Is there a gap in a weighted Motzkin chain?

Each site of an infinite chain has the states |0⟩, |u⟩, |d⟩, and H = Σhᵢ, where hᵢ acts on 2 consecutive sites as P₁ + P₂ + P₃ + P₄, with orthogonal projectors on
P₁: |0u⟩ − 2|u0⟩
P₂: 2|d0⟩ − 3|0d⟩
P₃: |00⟩ − 2|ud⟩
P₄: |du⟩
Bound Δ, the infimum of the positive spectrum over all finite defects and domain walls between zero-energy states.

All bounds are rounded outwards (lower ones down, upper ones up). The percentage width comes from the printed bounds, as does the percentage after “at least”, which is rounded down.

The moves conserve the count N(u) − N(d). Up to period 3, the repeating patterns on which no term acts are u and d.

Upper bounds. H maps a finite defect in such patterns only to other shapes and positions of it, and any positive level among these is at least Δ (z is the Bloch phase per step, tried at ±1). A search of hundreds of defects for low levels gave these examples:
- …uuu 0 uuu… only hops, in steps of 1. On it 5H = 5 − 2z − 2z⁻¹. At z = 1 this is 1/5.
- …ddd 0 ddd… only hops, in steps of 1. On it 13H = 13 − 6z − 6z⁻¹. At z = 1 this is 1/13.

On 3 sites, h₁+h₂ splits the strings on which it acts into connected classes:
000 0ud u0d ud0: [[26,−26,0,−26], [−26,65,−26,0], [0,−26,97,−30], [−26,0,−30,72]]/65, characteristic polynomial 1625x⁴ − 6500x³ + 8125x² − 3250x + 4, eigenvalues 0.00123, 0.950, 1.05, 2.00
00u 0u0 u00 uud udu: [[2,−2,0,0,−2], [−2,5,−2,0,0], [0,−2,5,−2,0], [0,0,−2,4,0], [−2,0,0,0,9]]/5, characteristic polynomial (x − 1)(625x⁴ − 2500x³ + 3025x² − 1050x + 64), eigenvalues 0.0769, 0.445, 1, 1.55, …
00d 0d0 udd d00 dud: [[58,−30,−26,0,0], [−30,65,0,−30,0], [−26,0,52,0,0], [0,−30,0,33,−26], [0,0,0,−26,117]]/65, characteristic polynomial (x − 1)(4225x⁴ − 16900x³ + 20225x² − 6650x + 324), eigenvalues 0.0587, 0.428, 1, 1.57, …
0uu u0u uu0: [[1,−2,0], [−2,5,−2], [0,−2,4]]/5, eigenvalues 0, 3/5, 7/5
0du d0u du0: [[110,−30,0], [−30,33,−26], [0,−26,117]]/65, characteristic polynomial (x − 2)(65x² − 130x + 29), eigenvalues (65 − 6√65)/65, (65 + 6√65)/65, 2
0dd d0d dd0: [[9,−6,0], [−6,13,−6], [0,−6,4]]/13, eigenvalues 0, 7/13, 19/13
duu (and 1 more with this spectrum): 1

Lower bounds. Let εₘ be the least nonzero level of m consecutive terms with open ends. Terms more than 1 apart commute, so their products are ≥ 0, and ‖h‖ ≤ 1. Squaring the block and adding its translates, as Knabe did, then gives Δ ≥ (mεₘ − 1)/(m − 1), which no length below makes positive. More flexibly, a semidefinite program makes Σᵢⱼhᵢhⱼ/(m − |i − j|) − γΣhᵢ/m + Y⊗1 − 1⊗Y ≥ 0 on the block, where Y acts on the excited states of m − 1 terms, within each class of strings that they connect. Over all translates Y cancels and only distant products are missing, so H² ≥ γH and Δ ≥ γ.
m | largest matrix | εₘ ≥ | in the class of | unknowns in Y | γ | seconds
2 | 5 | 0.00123 | 000 | 4 | fails (≈ −0.87) | 0.02
3 | 12 | 0.0212 | 0000 | 54 | fails (≈ −0.0017) | 0.05
4 | 30 | 0.0439 | 00000 | 371 | 0.0769230 | 0.2
5 | 76 | 0.0551 | 00dddd | – | not run | 0.08
6 | 196 | 0.0536 | 00ddddd | – | not run | 0.3

What mattered at m = 4. Each version of that inequality is limited by a worst block state (uncertified), whose products at distance 0, 1, … add up to about the best γ, in units of its energy. With Y = 0 it has 3, 14, 47, 36% of its energy on successive terms, whereas Y forces equal shares.
version | % of its energy in the leading parts of h | products by distance | γ
Y = 0 | P₃: 48, P₄: 43, P₂: 9 | 1.000, −1.257, 0.0002, ≈0 | none
no products beyond distance 1 | P₄: 47, P₃: 36, P₂: 10, P₁: 7 | 1.000, −1.272 | none
full | P₂: 100 | 1.0000, −0.9231, ≈0, ≈0 | 0.0769230

So 0.0769230 ≤ Δ ≤ 1/13, a width of under 0.001% of the upper bound. The level ε₆ ≤ 0.0537, with 1, 2, 5, 15, 44, 33% of its energy on successive terms, lies at least 30% below Δ: the ends put it inside the bulk gap.